Temple and Schur bounds for Fe₄ as a sulfide-bridged cubane

All 4 sites are Fe²⁺ (s = 2). H = Σ J Sᵢ·Sⱼ over 6 bonds (model values, cm⁻¹):
J = 120 on 2–4
J = 100 on 1–2
J = 60 on 1–4
J = 55 on 2–3
J = 50 on 1–3, 3–4
Bound E(S), the lowest energy of total spin S, and find the ground state's spin.

Bounds are rounded outwards (lower ones down, upper ones up), and the squared elements w and the terms of Schur's sum are rounded up. Errors and differences come from the printed numbers.

With S(…) summing spins, H is H₀ = 60 S₁·S₄ + 100 S(1,4)·S₂ + 50 S(1,2,4)·S₃ plus V = 5 S₂·S₃ + 20 S₂·S₄. If S(1,4) and S(1,2,4) have spins a and b, H₀ has Kambe's levels ε = −20 a(a+1) + 25 b(b+1) + 25 S(S+1) − 810. Piece by piece,
  5 S₂·S(3,4) ≥ −5×2×(4 + 1) = −50
  15 S₂·S₄ ≥ −15×2×(2 + 1) = −90
Pairs in several pieces get their full J: 15 + 5 = 20 on 2–4. So V ≥ −50 − 90 = −140.

By Weyl, a sector's nth level is at least its nth ε − 140; ρ is this bound for n = 2. Its first Kambe state has ⟨H⟩ = η ≥ E, where each bond of V adds J × projection factors × the dot product of the groups it joins. V's squared elements w to other states follow from 6j symbols, and only nonzero ones are listed. Temple gives E ≥ η − Σw/(ρ − η) if η < ρ. The Schur complement gives E ≥ L if L < ρ and Σ w/(ε − 140 − L) ≤ η − L.

S = 0, 5 multiplets: (a, b) = (4, 2) at ε = −1060, (3, 2) at −900, (2, 2) at −780, (1, 2) at −700, …
  η = −1060 + 5×(−2/3)×(−6) + 20×(1/2)×(−10) = −1140, and ρ = −1040.
  To (3, 2) at −900: w = 20²×9/7 < 514.3
  Temple: E ≥ −1140 − 514.3/100 ≥ −1145.15.
  Schur: L = −1144.91 works, as 514.3/104.91 ≤ 4.903 ≤ 4.91.

S = 1, 12 multiplets: (a, b) = (4, 2) at ε = −1010, (3, 1) at −950, (4, 3) at −860, (3, 2) at −850, …
  η = −1010 + 5×(−2/3)×(−5) + 20×(1/2)×(−10) = −3280/3, between −1093.334 and −1093.333, and ρ = −1090.
  To (4, 3) at −860: w = 5²×20/9 < 55.56
  To (3, 2) at −850: w = 20²×9/7 < 514.3
  Temple: E ≥ −1093.334 − 569.86/3.333 ≥ −1264.31, worse than Weyl's −1150.
  Schur: L = −1098.64 works, as 55.56/98.64 + 514.3/108.64 ≤ 0.564 + 4.734 = 5.298 ≤ 5.306.

Diagonalization certifies −1142.8959 ≤ E(0) ≤ −1142.8958. Errors from that upper end, relative to η − E ≈ −1140 + 1142.8958 = 2.8958, with Schur and Ritz keeping the lowest Kambe states exactly:
  Weyl: ≥ −1200 (1972%)
  Temple: ≥ −1145.15 (78%)
  1 state: ≥ −1144.91 (70%), ≤ −1140 (100%)
  2 states: ≥ −1142.930 (1.2%), ≤ −1142.813 (2.9%)
  3 states: ≥ −1142.8965 (0.024%), ≤ −1142.8938 (0.069%)
Second-order perturbation theory, −1140 − 514.3/160 ≈ −1143.21, is too low by 11% of η − E.

For other spins Weyl gives E(2) ≥ −1050 from (4, 2), E(3) ≥ −900 from (4, 2), E(4) ≥ −700 from (4, 2), and no less for the rest. So S = 0 is lowest, by between −1098.64 + 1142.8958 = 44.2558 and −1093.333 + 1142.8959 = 49.5629 cm⁻¹.